Weighted clusters for the spin-1 XY model with single-ion anisotropy on the J₁–J₂ face-centred cubic lattice, J = (1, 0.5), Δ = 0, D = −1

Spins 1 sit on the infinite J₁–J₂ face-centred cubic lattice. Its 3D cell has one site (A), and A(1,0,0) is A shifted by (1,0,0) cells. Each cell's nine bonds form two symmetry classes:
class 1, J₁ = 1: A–A(1,0,0), A–A(0,1,0), A–A(0,0,1), A–A(1,−1,0), A–A(1,0,1), A–A(0,1,1) (first neighbours, making a connected net)
class 2, J₂ = 0.5: A–A(1,1,1), A–A(1,−1,1), A–A(1,−1,−1) (second neighbours, making separate nets)
H = Σ J (SˣᵢSˣⱼ + SʸᵢSʸⱼ + Δ SᶻᵢSᶻⱼ) + D Σ (Sᶻᵢ)² counts each bond once, with Δ = 0, D = −1 and ħ = 1. Bound the ground-state energy per site, e.

Bounds are rounded outwards (lower ones down, upper ones up), and the levels in the term-by-term sum down; a tiny safety margin can shift even round values. Gaps and percentages come from the printed numbers.

Let t₁, t₂ be the means of ⟨SˣSˣ + SʸSʸ⟩ over each class, z₁, z₂ those of ⟨SᶻSᶻ⟩ over each class and q that of ⟨(Sᶻ)²⟩ over the sites. Then e = 6t₁ + 1.5 t₂ − q. One bond splits by its total Sᶻ, with levels ±√2, 0, −1, 1, 0 in class 1; ±√0.5, 0, −0.5, 0.5, 0 in class 2. (Sᶻ)² is 0 or 1. Term by term, e ≥ −6 × 1.4143 − 3 × 0.7072 − 1 = −11.6074.

Any state bounds e from above. These repeat a unit along the given cell vectors, perhaps with commuting or disjoint gates on top, so that interval arithmetic can evaluate them on the infinite lattice.
optimized unit | repeated by | e ≤
two unentangled spins | (1,0,0) (0,1,2) (0,1,0) | −2.0416
one 8-site cluster | (2,0,0) (1,0,2) (1,−2,0) | −2.1090
one 10-site cluster joined by three 3-site gates | (2,−1,1) (1,−1,−2) (0,2,0) | −2.1402

For Anderson's cluster bound, spread one cell's total couplings, 6 for t₁, 1.5 for t₂, 0 for z₁, 0 for z₂ and −1 for q, over the matching terms in a cluster, to make an operator W. Averaged over its symmetry copies, ⟨W⟩ = e in the ground state, so e ≥ λ for its lowest eigenvalue λ. The weights can be tuned, and other terms added with weights that cancel over equivalent places, since neither changes that average. These are five of 32 clusters tried with tuned weights, each the best trade-off of bound and simplicity in its size range, except IV, picked as a weaker contrast:
I, a tetrahedron: A, A(1,0,0), A(0,0,−1), A(0,−1,−1)
II, a 5-site simplex: A, A(1,0,0), A(0,0,−1), A(1,−1,0), A(0,−1,−1)
III, a 6-site simplex: A, A(1,0,0), A(0,0,−1), A(1,−1,0), A(0,−1,−1), A(1,−1,−1)
IV, a class-2 square with one of its 49 neighbours and two further sites: A, A(1,1,1), A(2,0,0), A(1,−1,−1), A(1,0,0), A(0,1,−1), A(2,−1,1)
V, a class-1 tetrahedron with three of its 36 neighbours and one further site: A, A(1,0,0), A(0,1,0), A(0,0,−1), A(−1,1,0), A(−1,0,−1), A(−1,1,−1), A(−2,1,−1)

The table has certified lower bounds on e, with the number of free weights in brackets. The gap is from a row's best bound to the best trial state's energy, relative to 1.4735, that state's depth below the infinite-temperature energy −2/3.
cluster | sites | bonds by class | equal weights | tuned weights | added pair terms | added three-site terms | gap | seconds
I | 4 | 5+1 | −4.3536 | −4.1016 (3) | −4.1016 (4) | −4.1016 (6) | 133% | 0.4
II | 5 | 8+2 | −3.1794 | −3.1794 (3) | −3.1794 (4) | −3.1794 (11) | 71% | 0.5
III | 6 | 12+3 | −2.6905 | none free | none free | none free | 37% | 0.5
IV | 7 | 4+6 | −6.5327 | −5.5445 (4) | −5.5444 (5) | none free | 231% | 3
V | 8 | 18+3 | −4.4784 | −2.6842 (5) | −2.6801 (7) | not run | 37% | 3
On V, tuned weights close 77% of the gap from −4.4784 and added pair terms 0.18%. The 6 sites of III beat the 7 of IV by 2.8539.

Number the sites of III from 1 to 6. Equal weights put 0.5 for t₁ on 1–2, 1–3, 1–4, 1–5, 2–3, 2–4, 2–6, 3–5, 3–6, 4–5, 4–6, 5–6; 0.5 for t₂ on 1–6, 2–5, 3–4; 0 for z₁ on 1–2, 1–3, 1–4, 1–5, 2–3, 2–4, 2–6, 3–5, 3–6, 4–5, 4–6, 5–6; 0 for z₂ on 1–6, 2–5, 3–4; −1/6 for q on 1, 2, 3, 4, 5, 6. For total Sᶻ = 0, 1, 2, 3, 4, W's lowest levels are −2.6905, −2.4810, −2.2527, −2.0000, −1.6667, and no other sector goes below the least of them. Interval Cholesky factorization proves W ≥ −2.6905, so e ≥ −2.6905.

The best lower bound is the table's entry for V with added pair terms, whose certificate isn't printed. So −2.6801 ≤ e ≤ −2.1402, which is 0.0986 to 0.6385 below the unentangled state's −2.0416.
uncertified mean | optimum of cluster V | best trial state | difference × coefficient in e
t₁ | −0.0141 | −0.0325 | −0.1104
t₂ | −1.3235 | −0.9179 | 0.6084
z₁ | −0.0057 | −0.0099 | 0.0000
z₂ | −0.5872 | −0.0081 | 0.0000
q | 0.6099 | 0.5681 | 0.0418
The last column adds up to 0.5398, which differs from cluster V's gap of 0.5399 owing to rounding.

Reusing cluster III, without added terms, at other values of D gives these bounds, beside some of its uncertified means:
D | e ≥ | q
−1.75 | −3.1720 | 0.71
−1.5 | −3.0001 | 0.67
−1.25 | −2.8391 | 0.62
−0.75 | −2.5549 | 0.52
−0.5 | −2.4325 | 0.46
0 | −2.2254 | 0.37